Quantum bond vibrations in a C₂₀H₁₄ skeleton with two five-membered rings and two six-membered rings

In a Su–Schrieffer–Heeger model without Coulomb terms, 20 π electrons in all, each of spin ½, move on 20 carbon atoms, bonded along 1–2–3–4–5–6–1, 3–10–9–8–7–4, 7–11–12–13–14–15–11, 13–16–17–18–19–20–16. The one-electron matrix h has −t on each of the 23 bonds, and each t is the coordinate of its own untruncated oscillator, with the potential (t − 1)²/κ and the quantum ω. In units of an unstrained bond's hopping, κ = 1 and ω = 0.1. Enclose the ground energy E, counted from the free oscillators' zero-point energy.

Bounds are rounded outwards (lower ones down, upper ones up), and both terms of a bond's energy are rounded so as to lower it. The tables' gaps come from the printed numbers.

At t = 1, det(x + h) = (x − 1)²(x + 1)(x² − x − 1)(x² + x − 1)(x¹³ + x¹² − 18x¹¹ − 18x¹⁰ + 123x⁹ + 119x⁸ − 400x⁷ − 350x⁶ + 644x⁵ + 432x⁴ − 505x³ − 149x² + 175x − 27). The occupied Hückel levels are −2.448, −2.262, −1.940, −1.618, −1.386, −1.000, −1.000, −0.740, −0.618, −0.481, which before rounding give −26.985. A Lewis structure that doubles 1–2, 3–10, 4–7, 5–6, 8–9, 11–12, 13–16, 14–15, 17–18, 19–20, at t = 2, gives E ≤ −10·3 = −30.

At any geometry the electrons' energy is at least −tr|X|, with X = h − μ, and tr|X| ≤ tr(A + XA⁻¹X)/2 for every matrix A > 0. That is quadratic in the t's, so H lies above a set of softened harmonic oscillators. For μ = 0 and a diagonal A, each atom adds −A/2. A bond gains −ct², with c the mean of 1/A on its two atoms, and its ground energy is −c/(1 − κc) + (ω/2)(√(1 − κc) − 1).
A = 2.5, as in McClelland's bound, gives E ≥ −20·1.25 − 23(0.6667 + 0.0113) = −40.594. Better, take A = 2.4 on the 14 atoms with two bonds and 2.8 on the six atoms with three bonds:
nine bonds of type 2–2: c = 5/12, 1 − κc = 7/12, energy −0.7143 − 0.0119
ten bonds of type 2–3: c = 65/168, 1 − κc = 103/168, energy −0.6311 − 0.0109
four bonds of type 3–3: c = 5/14, 1 − κc = 9/14, energy −0.5556 − 0.01
So E ≥ −(14·2.4 + 6·2.8)/2 − 9·0.7262 − 10·0.642 − 4·0.5656 = −40.4182.

From above, relaxing the bonds to t = 1 + κp, with p the bond order, moves the levels to −3.81, −3.54, −3.05, −2.67, −2.19, −1.57, −1.57, −1.42, −1.32, −0.92, at an elastic cost of 8.658. From the unrounded levels, that determinant gives E ≤ −35.449, and mixing in states with one phonon and one electron–hole pair gives E ≤ −35.543 (50 ms). The unrounded levels' HOMO–LUMO gap goes from 0.264 to 1.034. The tables give upper minus lower bound relative to the upper bound's gain over Hückel, here 8.558. The choice A = |X|, with μ at the Fermi level, makes the inequality exact at one geometry. At the relaxed one its diagonal is 2.21, 2.14, 2.49, 2.45, 2.16, 2.20, 2.41, 2.12, 2.22, 2.11, 2.37, 1.99, 2.34, 2.11, 2.10, 2.31, 2.09, 2.10, 2.10, 2.09. The first two rows are worked above, and the last bound is a separate certificate with a full matrix A.
A | E ≥ | gap
a number | −40.594 | 59%
by number of bonds | −40.4182 | 57%
|X| with every t ≈ 1.58 | no bound: the oscillators are unstable | undefined
|X| at the relaxed geometry | no bound: the oscillators are unstable | undefined
optimized (0.1 s) | −35.938 | 4.6%

The optimized A leaves frequencies of 0.22 to 0.79 times ω. Against the determinant it loses 0.489, 3.7% of that in the potential's minimum and 96.3% in zero-point energy, while the phonon admixture gains 0.094. Uncertified:
bonds | Hückel p | relaxed t | mean t in the lower bound
1–2 | 0.71 | 1.76 | 1.74
1–6 | 0.62 | 1.56 | 1.57
2–3 | 0.56 | 1.53 | 1.53
3–4 | 0.53 | 1.56 | 1.55
3–10 | 0.55 | 1.53 | 1.53
4–5 | 0.59 | 1.54 | 1.55
4–7 | 0.48 | 1.49 | 1.48
5–6 | 0.70 | 1.75 | 1.73
7–8 | 0.61 | 1.70 | 1.66
7–11 | 0.48 | 1.36 | 1.39
8–9 | 0.65 | 1.58 | 1.60
9–10 | 0.69 | 1.74 | 1.72
11–12 | 0.68 | 1.81 | 1.72
11–15 | 0.37 | 1.31 | 1.36
12–13 | 0.53 | 1.39 | 1.46
13–14 | 0.38 | 1.32 | 1.36
13–16 | 0.60 | 1.75 | 1.64
14–15 | 0.84 | 1.89 | 1.84
16–17, 16–20 | 0.46 | 1.35 | 1.41
17–18, 19–20 | 0.77 | 1.87 | 1.81
18–19 | 0.48 | 1.35 | 1.41

one change | range of relaxed t | E ≥, relaxed A | E ≥, optimized A | E ≤ | gap
ω = 0.03 | as above | unstable | −35.601 | −35.479 | 1.4%
ω = 0.3 | as above | unstable | −36.825 | −35.704 | 13%
ω = 0.5 | as above | unstable | −37.630 | −35.840 | 20%
ω = 1 | as above | unstable | −39.431 | −36.110 | 36%
κ = 0.1 | 1.04 to 1.09 | −27.901 | −27.898 | −27.830 | 8.0%
κ = 0.2 | 1.07 to 1.17 | −28.808 | −28.801 | −28.677 | 7.3%
κ = 0.3 | 1.10 to 1.26 | −29.709 | −29.698 | −29.525 | 6.8%
κ = 1.2 | 1.36 to 2.08 | unstable | −37.728 | −37.290 | 4.3%
κ = 1.5 | 1.42 to 2.37 | unstable | −40.426 | −39.933 | 3.8%